Quantum bond vibrations in [4]radialene, C₈H₈

In a Su–Schrieffer–Heeger model without Coulomb terms, 8 π electrons in all, each of spin ½, move on 8 carbon atoms, bonded along 1–2–3–4, 2–7–8, 3–5–6, 5–7. The one-electron matrix h has −t on each of the 8 bonds, and each t is the coordinate of its own untruncated oscillator, with the potential (t − 1)²/κ and the quantum ω. In units of an unstrained bond's hopping, κ = 1 and ω = 0.05. Enclose the ground energy E, counted from the free oscillators' zero-point energy.

Bounds are rounded outwards (lower ones down, upper ones up), and both terms of a bond's energy are rounded so as to lower it. The tables' gaps come from the printed numbers.

At t = 1, det(x + h) = (x − 1)²(x + 1)²(x² − 2x − 1)(x² + 2x − 1). The occupied Hückel levels are −2.414, −1.000, −1.000, −0.414, which before rounding give −9.657. A Lewis structure that doubles 1–2, 3–4, 5–6, 7–8, at t = 2, gives E ≤ −4·3 = −12.

At any geometry the electrons' energy is at least −tr|X|, with X = h − μ, and tr|X| ≤ tr(A + XA⁻¹X)/2 for every matrix A > 0. That is quadratic in the t's, so H lies above a set of softened harmonic oscillators. For μ = 0 and a diagonal A, each atom adds −A/2. A bond gains −ct², with c the mean of 1/A on its two atoms, and its ground energy is −c/(1 − κc) + (ω/2)(√(1 − κc) − 1).
A = 2.4, as in McClelland's bound, gives E ≥ −8·1.2 − 8(0.7143 + 0.006) = −15.3624. Better, take A = 1.8 on the four atoms with one bond and 2.9 on the four atoms with three bonds:
four bonds of type 1–3: c = 235/522, 1 − κc = 287/522, energy −0.8189 − 0.0065
four bonds of type 3–3: c = 10/29, 1 − κc = 19/29, energy −0.5264 − 0.0048
So E ≥ −(4·1.8 + 4·2.9)/2 − 4·0.8254 − 4·0.5312 = −14.8264.

From above, relaxing the bonds to t = 1 + κp, with p the bond order, moves the levels to −3.58, −1.92, −1.92, −1.03, at an elastic cost of 3.664. From the unrounded levels, that determinant gives E ≤ −13.211, and mixing in states with one phonon and one electron–hole pair gives E ≤ −13.223 (10 ms). The unrounded levels' HOMO–LUMO gap goes from 0.828 to 2.051. The tables give upper minus lower bound relative to the upper bound's gain over Hückel, here 3.566. The choice A = |X|, with μ at the Fermi level, makes the inequality exact at one geometry. At the relaxed one its diagonal is 1.76, 2.46, 2.46, 1.76, 2.46, 1.76, 2.46, 1.76. The first two rows are worked above, and each later bound is a separate certificate with a full matrix A.
A | E ≥ | gap
a number | −15.3624 | 60%
by number of bonds | −14.8264 | 45%
|X| with every t ≈ 1.60 | −16.286 | 86%
|X| at the relaxed geometry | −13.275 | 1.5%
optimized (5 ms) | −13.275 | 1.5%

At the relaxed geometry the comparison potential touches the true one and is convex, so for classical nuclei that geometry is the global minimum (to 10⁻⁶ in energy). The optimized A leaves frequencies of 0.58, 0.60, 0.60, 0.65, 0.69, 0.77, 0.77, 0.81 times ω. Against the determinant it loses 0.064, 0.34% of that in the potential's minimum and 99.66% in zero-point energy, while the phonon admixture gains 0.012. Uncertified:
bonds | Hückel p | relaxed t | mean t in the lower bound
1–2, 3–4, 5–6, 7–8 | 0.85 | 1.92 | 1.91
2–3, 2–7, 3–5, 5–7 | 0.35 | 1.28 | 1.28

one change | range of relaxed t | E ≥, relaxed A | E ≥, optimized A | E ≤ | gap
ω = 0.03 | as above | −13.250 | −13.250 | −13.218 | 0.90%
ω = 0.3 | as above | −13.592 | −13.584 | −13.279 | 8.4%
ω = 0.5 | as above | −13.845 | −13.825 | −13.320 | 14%
ω = 1 | as above | −14.479 | −14.404 | −13.405 | 27%
κ = 0.1 | 1.03 to 1.09 | −10.0098 | −10.0097 | −10.0020 | 2.2%
κ = 0.2 | 1.07 to 1.17 | −10.365 | −10.365 | −10.350 | 2.2%
κ = 0.3 | 1.10 to 1.26 | −10.722 | −10.722 | −10.701 | 2.0%
κ = 1.2 | 1.32 to 2.11 | −14.018 | −14.018 | −13.960 | 1.3%
κ = 1.5 | 1.37 to 2.40 | −15.142 | −15.142 | −15.077 | 1.2%